The muonic ion pμμ with rounded masses: bounding the mean inverse distance between particles 1 and 2 from both sides by a moment bootstrap

Particles 1, 2 and 3 move with masses 1, 1 and 9 and charges −1, −1 and 1, and their centre of mass is at rest. The distances of 1 and 2 from 3 are a and b, and from each other u. Throughout, ∇² stands for Σ∇ᵢ²/mᵢ and ∇f·∇g for Σ∇ᵢf·∇ᵢg/mᵢ, summed over the moving particles. E is the ground-state energy. In units with ħ = 1, in which the Coulomb energy of unit charges at unit distance is 1,
  H = −∇²/2 + V, with V = −1/a − 1/b + 1/u.
Take it as known from a trial state that E ≤ −0.47252. The trial state's other means are not bounds, however. The task is to bound the mean inverse distance between particles 1 and 2 in the exact state, without a basis set.

Use Hylleraas's coordinates s = a + b, t = a − b and u. Let p = ab, and let c = (a² + b² − u²)/(2ab) be the cosine of the angle at 3. So V = 1/u − s/p, and the configurations are |t| ≤ u ≤ s. The lowest state is unique and has no nodes, so it is a function of s, t and u that is even in t. With Δ = ∇²,
  |∇s|² = 20/9 + 2c/9, |∇t|² = 20/9 − 2c/9, |∇u|² = 2, ∇s·∇t = 0, ∇s·∇u = s(1 − c)/u, ∇t·∇u = t(1 + c)/u, Δs = 20s/(9p), Δt = −20t/(9p), Δu = 4/u.
The quantity to bound is the mean of O = 1/u. In the trial state, which comes from a large variational calculation, this mean is about 0.27 (computed).

Let ψ be the lowest state, ⟨X⟩ the mean of X with weight |ψ|², and g = ∇ ln ψ. For any function f, ⟨f(H − E)⟩ = 0, which after integrating by parts reads
  ⟨f|g|²/2 + f(V − E) − Δf/4⟩ = 0.
For any vector field Y, integrating by parts gives
  ⟨Y·g + div Y/2⟩ = 0,
where div(h∇v) = ∇h·∇v + hΔv. Here Y and ∇f must stay bounded near the charges, have no jumps, and grow at most like a power, so that no boundary term is left. The bootstrap keeps a few of these identities, forgets that they come from a wave function, and allows any probability distribution of the configuration and of g that satisfies them. The bound is the most extreme mean of any allowed distribution. An identity that this distribution already satisfies can't improve it alone. One that it violates may not either, if other distributions tie with it. To prove a bound, add the identities with multipliers, so that f and Y become sums, and κ multiplies the virial theorem, ⟨|g|²/2 − V′/2⟩ = 0, where V′ is the derivative of V with respect to a dilation, which multiplies each term by its degree in length. Completing the square in g gives
  ⟨f(V − E) − κV′/2 − Δf/4 + div Y/2 − |Y|²/(2(f + κ))⟩ ≤ 0, provided that f ≥ 0 and f + κ ≥ 0.
As f ≥ 0, this stays true with E raised to −0.47252. Call the function in these brackets U. Then if O + U ≥ C everywhere, ⟨O⟩ ≥ C, and if O − U ≤ C everywhere, ⟨O⟩ ≤ C. “Proved” means that this was verified rigorously for all configurations by Bernstein subdivision. Proved bounds are rounded outwards. Limits are for ε → 0⁺, and a vanishing probability can still add to a mean that is large there. The distributions are rounded, so they meet even the kept identities only to within about 3% of their terms.

Each round scans a list of 25 simple identities for single additions, taking each f with its matching Y. It also looks for groups, by adding all the identities up to some degree and, if they gain, dropping the least useful in turn. It sets aside additions that gain too little, are numerically doubtful, or would bring more than 8 new identities or 18 in all. Of the rest it keeps the one with the largest estimate of ln(old gap/new gap)/(n + 1), even if another has a better bound. Here n is the number of identities added, and the gap is to the trial state's mean of O. Any other additions shown are picked afterwards, and only if their bounds are worse and don't nearly tie. The tests on the distributions also come afterwards, and play no part in the choice.

First the lower bound. Start with (1) and (2):
  (1) f = 1: ⟨|g|²⟩/2 + ⟨1/u⟩ − ⟨s/p⟩ − E = 0.
  (2) Y = ∇s: ⟨∇s·g⟩ + 10⟨s/p⟩/9 = 0.
These alone give nothing beyond the range of O itself (computed).

Round 1. Some of the candidate identities:
  (3) f = u: ⟨u|g|²⟩/2 − ⟨1/u⟩ + 1 − ⟨su/p⟩ − E⟨u⟩ = 0.
  (4) Y = u∇s: ⟨u∇s·g⟩ + ⟨s(1 − c)/u⟩/2 + 10⟨su/p⟩/9 = 0.
  (5) f = s: ⟨s|g|²⟩/2 + ⟨s/u⟩ − 5⟨s/p⟩/9 − ⟨s²/p⟩ − E⟨s⟩ = 0.
  (6) Y = s∇u: ⟨s∇u·g⟩ + ⟨s(5 − c)/u⟩/2 = 0.
  (7) The virial theorem, from ⟨[H, G]⟩ = 0 for the generator G of dilations: ⟨|g|²⟩/2 + ⟨1/u⟩/2 − ⟨s/p⟩/2 = 0.
  (8) Y = t∇t: ⟨t∇t·g⟩ + ⟨10 − c⟩/9 − 10⟨t²/p⟩/9 = 0.
  (9) f = su: ⟨su|g|²⟩/2 + ⟨s(c − 3)/u⟩/2 + ⟨s⟩ − 5⟨su/p⟩/9 − ⟨s²u/p⟩ − E⟨su⟩ = 0.
  (10) Y = su∇s: ⟨su∇s·g⟩ + ⟨s²(1 − c)/u⟩/2 + ⟨u(10 + c)⟩/9 + 10⟨s²u/p⟩/9 = 0.
Adding identities to those kept so far would give (computed):
  (7): no gain (meaning under about 1% of what is left to gain)
  (9) and (10): no gain
  (3), (4), (5), (6) and (8): ⟨O⟩ ≥ 0.077
Keep (3), (4), (5), (6) and (8). Leaving one of them out would give, for example (computed):
  (3), (4), (5) and (6) alone: no gain
  (3), (4), (5) and (8) alone: ⟨O⟩ ≥ 0.048
With f = 0.011s + 0.332u and Y = (0.11 + 0.17u)∇s − 0.14t∇t + 0.007s∇u, ⟨O⟩ ≥ 0.075 is proved.

Round 2. Some of the candidate identities:
  (11) Y = ∇u: ⟨∇u·g⟩ + 2⟨1/u⟩ = 0.
  (12) Y = s∇s: ⟨s∇s·g⟩ + ⟨10 + c⟩/9 + 10⟨s²/p⟩/9 = 0.
  (13) Y = tu∇t: ⟨tu∇t·g⟩ + ⟨t²(1 + c)/u⟩/2 + ⟨u(10 − c)⟩/9 − 10⟨t²u/p⟩/9 = 0.
  (14) Y = t²∇s: ⟨t²∇s·g⟩ + 10⟨st²/p⟩/9 = 0.
  (15) f = s²: ⟨s²|g|²⟩/2 − ⟨10 + c⟩/9 + ⟨s²/u⟩ − 10⟨s²/p⟩/9 − ⟨s³/p⟩ − E⟨s²⟩ = 0.
  (16) f = t²: ⟨t²|g|²⟩/2 + ⟨c − 10⟩/9 + ⟨t²/u⟩ + 10⟨t²/p⟩/9 − ⟨st²/p⟩ − E⟨t²⟩ = 0.
  (17) Y = u∇u: ⟨u∇u·g⟩ + 3 = 0.
Adding identities to those kept so far would give (computed):
  (11): no gain
  (11), (12), (13), (14), (15) and (16): ⟨O⟩ ≥ 0.177
  (17): no gain
  (7): no gain
Keep (11), (12), (13), (14), (15) and (16). Leaving one of them out would give, for example (computed):
  (11), (12), (13), (14) and (15) alone: ⟨O⟩ ≥ 0.081
  (11), (12), (13), (15) and (16) alone: no gain
With f = 0.075 − 0.044s + 0.442u + 0.008s² + 0.04348t² and Y = (0.06 + 0.09s + 0.13u + 0.0265t²)∇s + (−0.11t − 0.019832tu)∇t + (0.048s − 0.3)∇u, ⟨O⟩ ≥ 0.173 is proved.

Round 3. Some of the candidate identities:
  (18) Y = t²∇u: ⟨t²∇u·g⟩ + ⟨t²(3 + c)/u⟩ = 0.
  (19) Y = su∇u: ⟨su∇u·g⟩ + ⟨s(7 − c)⟩/2 = 0.
  (20) Y = u²∇s: ⟨u²∇s·g⟩ + ⟨s(1 − c)⟩ + 10⟨su²/p⟩/9 = 0.
Adding identities to those kept so far would give (computed):
  (17), (18) and (19): ⟨O⟩ ≥ 0.205
  (20): no gain
  (9) and (10): ⟨O⟩ ≥ 0.190
  (7): no gain
  (18): ⟨O⟩ ≥ 0.181
Keep (17), (18) and (19). Leaving one of them out would give, for example (computed):
  (17) and (18) alone: ⟨O⟩ ≥ 0.181
  (17) and (19) alone: no gain
With f = 0.097 − 0.037s + 0.437u + 0.007s² + 0.06714t² and Y = (0.07 + 0.06s + 0.17u + 0.04t²)∇s + (−0.07t − 0.02673tu)∇t + (−0.3 + 0.02s + 0.04u − 0.0045su + 0.0059t²)∇u, ⟨O⟩ ≥ 0.203 is proved.
One more round was tried, but did not end in a better proved bound.

Now the upper bound. Start with (1) and (2).
With f = 1 and Y = 0.9∇s, ⟨O⟩ ≤ 0.52 is proved.
The allowed distribution with the largest ⟨O⟩ is about this one (computed), which no wave function has:
  probability 1 at s = 10, t = 5, u = 5 (in line on the same side of 3), with g = −0.9∇s
  probability 0.32ε at s = ε, t = 0, u = ε (both at 3, in line on opposite sides of 3), with g = −0.9∇s
  probability 0.088ε at s = 5 + ε, t = 5, u = 5 (particle 2 at 3, in line on the same side of 3), with g = −0.9∇s

Round 1. Some of the candidate identities, tested on this distribution with E = −0.47252:
  (11) as above.
    Here the left side is 0 + 1.04 ≈ 1.04.
  (7) as above.
    Here the left side is 0.990 + 0.260 − 0.995 ≈ 0.255.
  (3) as above.
    Here the left side is 4.95 − 0.52 + 1.00 − 3.55 + 2.36 ≈ 4.24.
  (4) as above.
    Here the left side is −11.0 + 0 + 3.9 ≈ −7.1.
  (21) f = u²: ⟨u²|g|²⟩/2 − 3 + ⟨u⟩ − ⟨su²/p⟩ − E⟨u²⟩ = 0.
    Here the left side is 24.8 − 3.0 + 5.0 − 17.7 + 11.8 ≈ 20.9.
  (20) as above.
    Here the left side is −55.0 + 0 + 19.7 ≈ −35.3.
Adding identities to those kept so far would give (computed):
  (11): ⟨O⟩ ≤ 0.476
  (7): ⟨O⟩ ≤ 0.423
  (3) and (4): no gain
  (7) and (11): ⟨O⟩ ≤ 0.384
  (20) and (21): no gain
Keep (7) and (11). With f = 0.42, Y = 0.74∇s + 0.09∇u and κ = 0.8, ⟨O⟩ ≤ 0.387 is proved.
One more round was tried, but did not end in a better proved bound.

Together, 0.203 ≤ ⟨O⟩ ≤ 0.387.